Ground state of 28 particles with the Yukawa repulsion exp(−r)/r on a prolate spheroid

28 identical classical particles lie on the spheroid ρ² + (z/3)² = 1 (ρ is the distance from the z axis). Each of the 378 pairs adds v = exp(−r)/r, with r the straight-line distance. Enclose the lowest energy E₀ over all configurations.

Bounds are rounded outwards (lower ones down, upper ones up). Gaps come from the printed bounds.

The tangent in r² at r = 4.32 gives v ≥ 0.011267 − 0.00043882r² (rounded outwards). All points lie in a ball of squared radius 9, so Σ_pairs r² ≤ 7056, and E₀ ≥ 1.1. A regular 28-gon at ρ = 1 has the distances 0.224, 0.445, 0.661, 0.868, 1.064, 1.247, 1.414, 1.564, 1.693, 1.802, 1.888, 1.95, 1.987, 2. Unrounded, they give v = 3.57, 1.44, 0.782, 0.484, 0.324, 0.230, 0.172, 0.134, 0.109, 0.0916, 0.0802, 0.0730, 0.0690, 0.0677, so E₀ ≤ 213.

The best of 600 numerical descents (point group C2), with its particles grouped by place on the meridian, and with distances and energies from the unrounded positions:
particles | ρ | z | azimuths φ (°) | nearest r | Σv within
1 | 0.063 | 2.994 | 8 | 0.814 | 0
3 | 0.56 to 0.62 | 2.34 to 2.48 | 77 182 291 | 0.81 to 0.89 | 1.058
1 | 0.79 | 1.84 | 5 | 0.984 | 0
2 | 0.85 to 0.86 | 1.55 to 1.59 | 141 223 | 1.05 to 1.08 | 0.290
2 | 0.91 to 0.92 | 1.2 to 1.26 | 66 301 | 1.07 to 1.09 | 0.122
4 | 0.98 to 0.99 | 0.49 to 0.65 | 0 119 184 249 | 1.06 to 1.08 | 1.050
2 | 1 | −0.02 to 0.02 | 53 306 | 1.084 | 0.125
4 | 0.98 to 0.99 | −0.65 to −0.49 | 109 174 239 358 | 1.06 to 1.08 | 1.050
2 | 0.91 to 0.92 | −1.26 to −1.2 | 58 292 | 1.07 to 1.09 | 0.122
2 | 0.85 to 0.86 | −1.59 to −1.55 | 135 217 | 1.05 to 1.08 | 0.290
1 | 0.79 | −1.84 | 354 | 0.984 | 0
3 | 0.56 to 0.62 | −2.48 to −2.34 | 68 176 281 | 0.81 to 0.89 | 1.058
1 | 0.063 | −2.994 | 350 | 0.814 | 0
Pairs between rows add 32.005. The total, verified and rounded up, gives E₀ ≤ 37.17.

Let K(x, x′) = Σ_m K_m(s, s′) cos m(φ − φ′), s being the place on the meridian. If each K_m is a positive semidefinite form in a few functions of s, then Σ_ij K, with i = j included, is a sum of squares. Subtracting it and sharing the one-body terms among the pairs gives E₀ ≥ 378 min [v − 2K(x, x′) + W(x) + W(x′)] with W = −K(x, x)/27. With functions adapted to the trial configuration above, a semidefinite program picks K at sampled positions, and the minimum is then bounded rigorously on small cells that cover all positions. Its dual, the relaxed optimum, is a pair distribution that no configuration need have. The table gives its (uncertified) particle count and mean z in zones cut midway between the rows above. Gaps are relative to 28a|v′(a)| = 18.9, with a = 1.06 the median nearest distance.
functions for m = 0, 1, … | relaxed optimum | lower bound | gap | seconds
7 4 1 | 2.13 at 2.88, 1.45 at 2.48, 1.02 at 1.9, 1.21 at 1.44, 4.27 at 1.21, 3.18 at 0.57, 1.62 at −0.02, 2.81 at −0.56, 3.98 at −1.17, 1.73 at −1.43, 1 at −1.86, 1.36 at −2.46, 2.24 at −2.88 | 28.92 | 44% | 4.6
9 6 4 1 | 2.21 at 2.89, 0.33 at 2.47, 3.31 at 1.89, 1.42 at 1.61, 1.33 at 1.19, 3.91 at 0.65, 2.72 at 0.02, 4.18 at −0.62, 1.26 at −1.19, 1.58 at −1.61, 3.21 at −1.9, 0.34 at −2.47, 2.2 at −2.89 | 33.92 | 17% | 5.5
12 10 8 5 3 | 1.39 at 3, 3.28 at 2.24, 0.59 at 2.03, 1.01 at 1.51, 3.66 at 1.17, 2.65 at 0.5, 2.81 at ≈0, 2.66 at −0.5, 3.6 at −1.17, 1.07 at −1.51, 0.72 at −2.03, 3.16 at −2.24, 1.4 at −3 | 36.60 | 3.0% | 9.6
13 12 12 11 9 7 4 1 | 1.15 at 3, 3.02 at 2.35, 0.99 at 1.89, 1.27 at 1.58, 2.87 at 1.23, 3.54 at 0.56, 2.34 at ≈0, 3.48 at −0.55, 2.91 at −1.22, 1.28 at −1.58, 0.99 at −1.89, 3.01 at −2.35, 1.15 at −3 | 36.87 | 1.6% | 18
13 12 12 12 11 8 6 3 | 1.15 at 3, 3.01 at 2.35, 1 at 1.89, 1.41 at 1.56, 2.78 at 1.22, 3.45 at 0.55, 2.41 at ≈0, 3.45 at −0.55, 2.77 at −1.22, 1.46 at −1.56, 0.94 at −1.9, 3.02 at −2.34, 1.15 at −3 | 36.89 | 1.5% | 14

A harmonic costs nothing on a thin ring where its own sum vanishes. On the trial's first row of 4, the unrounded angles give Σ_ij cos m(φ − φ′) = 0.71, 0.5, 3.67, 2.77, 3.08, 13.28, 0.23 for m = 1 to 7. Of the best kernel's gap of 0.28 (with shares from unrounded values), 21% is the trial's Σ_ij K, led by m = 0 (8%), m = 1 (5%) and m = 2 (4%). Passing from sampled positions to whole cells loses 39%, and the rest is pairs above the minimum.

The number n of particles with |z| < 3 cos(13π/32) ≈ 0.871 is 10 in the trial and 9.21 in the best kernel's relaxed optimum. Adding up the table's zones by their means would give 9.31, but the cut runs through a zone. Once n is fixed, pairs with two, one or no particles there can have separate minima. For n = 10 a new kernel gives 45 × 0.09768 + 180 × 0.09758 + 153 × 0.09763 ≥ 36.89. One more kernel is made for n = 0 to 9 together and one for n = 11 to 28 together (30 s in all), and each n takes the best bound from any kernel, the earlier ones included:
n | E, at least
0 to 2 | 36.92
3 to 5 | 36.91
6 to 12 | 36.90
13 | 36.91
14 to 15 | 36.92
16 to 17 | 36.93
18 to 19 | 36.94
20 to 21 | 36.95
22 to 23 | 36.96
24 to 25 | 36.97
26 to 28 | 36.98
No value of n is ruled out. In all, 36.90 ≤ E₀ ≤ 37.17, a gap of 1.4% against the tangent's 191%.